A lower bound worked in full for OCCHO with C2–O2 at 1.5 Å, (3e, 3o)

The model geometry is planar Cs, with these bond lengths in Å: C1–O1 1.15; C1–C2 1.40; C2–O2 1.26; C2–H 1.09. Angles: O1–C1–C2 180°, O2–C2–C1 119°, H–C2–C1 116°. From there C2–O2 is set to 1.5 Å, the pieces moving rigidly. H is the Coulomb Hamiltonian of 3 electrons in the 3 natural orbitals of a ²A″ CASSCF/def2-SVP solution, with 13 inner orbitals (11 a′, 2 a″) kept full.

Orbitals (Cs labels; main atomic weights):
1 (a′): σ(C2–O2); O2 2p 61%, C2 2p 28%
2 (a″): O2 2pπ
3 (a′): σ*(C2–O2); C2 2p 36%, O2 2p 32%

With E_pq = Σ_σ a†_pσ a_qσ, and leaving out the constant energy of the nuclei and inner orbitals, H = Σ h_pq E_pq + ½ Σ (pq|rs)(E_pq E_rs − δ_qr E_ps). The integrals below, rounded to whole millihartrees (mEh), define this finite model, whose lower bounds say nothing about the continuum. Those not related to them by permutation symmetry are zero.
h₁₁ = −1996, h₂₂ = −1716, h₃₃ = −1256, h₁₃ = −250
(11|11) = 692, (22|22) = 726, (33|33) = 743, (11|22) = 583, (11|33) = 695, (22|33) = 591
(12|12) = 25, (13|13) = 208, (23|23) = 27
(11|13) = 77, (12|23) = 23, (13|22) = 182, (13|33) = 62

Enclose its lowest doublet energy E by a trial state and a certificate short enough to check.

Energy bounds are rounded outwards (lower ones down, upper ones up), and floors on eigenvalues and the certificate's constant are rounded down. Gaps come from the printed energies.

The determinant Φ with occupations |210⟩ has E₀ = 2h₁₁ + h₂₂ + (11|11) + 2(11|22) − (12|12) = −3875. These orthogonal functions have its spin:
E₃₁²Φ/2, with coupling to Φ (13|13) = 208, lies −2h₁₁ + 2h₃₃ − (11|11) + (33|33) − 2(11|22) + 2(22|33) + (12|12) − (23|23) = 1545 above it
E₂₁E₃₂Φ, with squared norm 2 and coupling to Φ −h₁₃ − (11|13) + 2(12|23) − (13|22) = 37
On Φ and these, H − E₀ has the lower triangle [0; 208, 1545; 37, −17, 1367]. The coefficients 1, −0.13, −0.03 give E ≤ −3875 − 29.0918/1.0187 ≤ −3903.55. Full CI, which is numerically exact, gives E ≤ −3904.118, so the correlation energy E₀ − E is 29.118 mEh.

On 3 electrons, H is a sum over pairs of K = (h + h′)/2 + v, where h and h′ act on the pair's two electrons and v is their repulsion. A doublet has on average 1.5 singlet and 1.5 triplet pairs. Each costs at least K's lowest eigenvalue for its spin (the D condition). The normalized pair 11 has 2×(−1996)/2 + 692 = −1304.0, and 12 has (−1996 − 1716)/2 + 583 ± 25. Here are K's blocks, as rounded lower triangles, each with a floor on its eigenvalues that was proved by exact elimination.
Singlet 11, 13, 22, 33: [−1304.0; −67.9, −723.0; 25.0, 32.5, −990.0; 208.0, −89.1, 27.0, −513.0] ≥ −1359.7
Singlet 12, 23: [−1248.0; 80.0, −868.0] ≥ −1264.2
Triplet 12, 23: [−1298.0; −34.0, −922.0] ≥ −1301.1
Triplet 13: −1139.0
So E ≥ −1.5×1359.7 − 1.5×1301.1 = −3991.2, a gap of 299% of the correlation energy.

Holes give the Q condition. The full shell has the Fock elements F₁₁ = −1996 + 692 + 2×583 − 25 + 2×695 − 208 = 1019, F₂₂ = −1716 + 726 + 2×583 − 25 + 2×591 − 27 = 1306, F₃₃ = −1256 + 743 + 2×695 − 208 + 2×591 − 27 = 1824 and F₁₃ = 230, and the energy tr(h + F) = −819. Its 3 holes have −F for h and the same repulsion, and form 1.5 singlet and 1.5 triplet pairs.
Singlet 11, 13, 22, 33: [−327.0; −53.7, −518.5; 25.0, 32.5, −580.0; 208.0, −75.0, 27.0, −1081.0] ≥ −1141.3
Singlet 12, 23: [−554.5; 90.0, −947.0] ≥ −966.7
Triplet 12, 23: [−604.5; −44.0, −1001.0] ≥ −1005.9
Triplet 13: −934.5
So E ≥ −819 − 1.5×1141.3 − 1.5×1005.9 = −4039.8, a gap of 466%.

Subtracting squares first does better. Let γ_pq = ⟨E_pq⟩ and Γ_pq,rs = Σ_στ ⟨a†_pσ a†_qτ a_sτ a_rσ⟩ = Γ_qp,sr = Γ_rs,pq in a real state, so that ⟨H⟩ = Σ h_pq γ_pq + ½ Σ (pr|qs) Γ_pq,rs. ‖B‖² is ⟨B†B⟩ summed over any spin components, P†_pq = a†_p↑a†_q↓ + a†_q↑a†_p↓ (one term if p = q), and σ_pq = a†_p σ a_q with Pauli's matrices.
s₁ = ‖σ₁₃ + 0.15σ₁₁ − 0.13σ₃₁ − 0.06σ₂₂‖² = 0.1182γ₁₁ + 0.0108γ₂₂ + 3γ₃₃ + 0.9γ₁₃ − 0.0675Γ₁₁,₁₁ + 0.018Γ₁₂,₁₂ + 0.036Γ₁₂,₂₁ − 2.0338Γ₁₃,₁₃ − 1.0169Γ₁₃,₃₁ − 0.0108Γ₂₂,₂₂ − 0.783Γ₁₁,₁₃ + 0.78Γ₁₁,₃₃ + 0.2088Γ₁₂,₂₃ + 0.1044Γ₁₂,₃₂
s₂ = ‖σ₁₁ − 0.15σ₁₃ + 0.02σ₃₁‖² = 3.0012γ₁₁ + 0.0675γ₃₃ − 0.9γ₁₃ − 3Γ₁₁,₁₁ − 0.0458Γ₁₃,₁₃ − 0.0229Γ₁₃,₃₁ + 0.78Γ₁₁,₁₃ + 0.018Γ₁₁,₃₃
s₃ = ‖P†₁₁ + 0.13P†₂₂ + 0.13P†₃₃‖² = 1.0338 − γ₁₁ − 0.0169γ₂₂ − 0.0169γ₃₃ + 0.5Γ₁₁,₁₁ + 0.00845Γ₂₂,₂₂ + 0.00845Γ₃₃,₃₃ + 0.13Γ₁₁,₂₂ + 0.13Γ₁₁,₃₃ + 0.0169Γ₂₂,₃₃

In ⟨H⟩ − 221.1s₁ − 25.5s₂ − 165.2s₃, these coefficients change:
constant: −1.0338×165.2 ≥ −170.79
γ₁₁: −1996 − 0.1182×221.1 − 3.0012×25.5 + 165.2 ≈ −1933.46
γ₂₂: −1716 − 0.0108×221.1 + 0.0169×165.2 ≈ −1715.6
γ₃₃: −1256 − 3×221.1 − 0.0675×25.5 + 0.0169×165.2 ≈ −1918.23
γ₁₃: −500 − 0.9×221.1 + 0.9×25.5 = −676.04
Γ₁₁,₁₁: 346 + 0.0675×221.1 + 3×25.5 − 0.5×165.2 ≈ 354.82
Γ₁₂,₁₂: 583 − 0.018×221.1 ≈ 579.02
Γ₁₂,₂₁: 25 − 0.036×221.1 ≈ 17.04
Γ₁₃,₁₃: 695 + 2.0338×221.1 + 0.0458×25.5 ≈ 1145.84
Γ₁₃,₃₁: 208 + 1.0169×221.1 + 0.0229×25.5 ≈ 433.42
Γ₂₂,₂₂: 363 + 0.0108×221.1 − 0.00845×165.2 ≈ 363.99
Γ₃₃,₃₃: 371.5 − 0.00845×165.2 ≈ 370.1
Γ₁₁,₁₃: 154 + 0.783×221.1 − 0.78×25.5 ≈ 307.23
Γ₁₁,₂₂: 25 − 0.13×165.2 ≈ 3.52
Γ₁₁,₃₃: 208 − 0.78×221.1 − 0.018×25.5 − 0.13×165.2 ≈ 13.61
Γ₁₂,₂₃: 46 − 0.2088×221.1 ≈ −0.17
Γ₁₂,₃₂: 364 − 0.1044×221.1 ≈ 340.92
Γ₂₂,₃₃: 27 − 0.0169×165.2 ≈ 24.21
Sharing each, unrounded, among its equal moments gives new integrals, and a new K.
Singlet 11, 13, 22, 33: [−1223.82; −21.77, −346.59; 3.52, 32.53, −987.61; 13.61, −151.33, 24.21, −1178.02] ≥ −1228.61
Singlet 12, 23: [−1228.47; 1.37, −1198.91] ≥ −1228.54
Triplet 12, 23: [−1262.55; −1.53, −1252.91] ≥ −1262.79
Triplet 13: at least −1213.43
So E ≥ −170.79 − 1.5×1228.61 − 1.5×1262.79 = −3907.89, a gap of 13%, and with the short trial state −3907.89 ≤ E ≤ −3903.55.

What each square buys, with the weights optimized afresh each time:
square | E ≥ with those up to it | E ≥ with all but it
s₁ | −3928.8 | −3949.5
s₂ | −3913.5 | −3928.8
s₃ | −3907.9 | −3913.5

A semidefinite program over all squares of aa, a†a† and a†a (DQG) certifies −3904.532 (a gap of 1.4%, in 0.01 s). Adding T1 and T2′, the sums of two squares of cubic operators whose three-electron terms cancel, gives −3904.119 (exact but for rounding).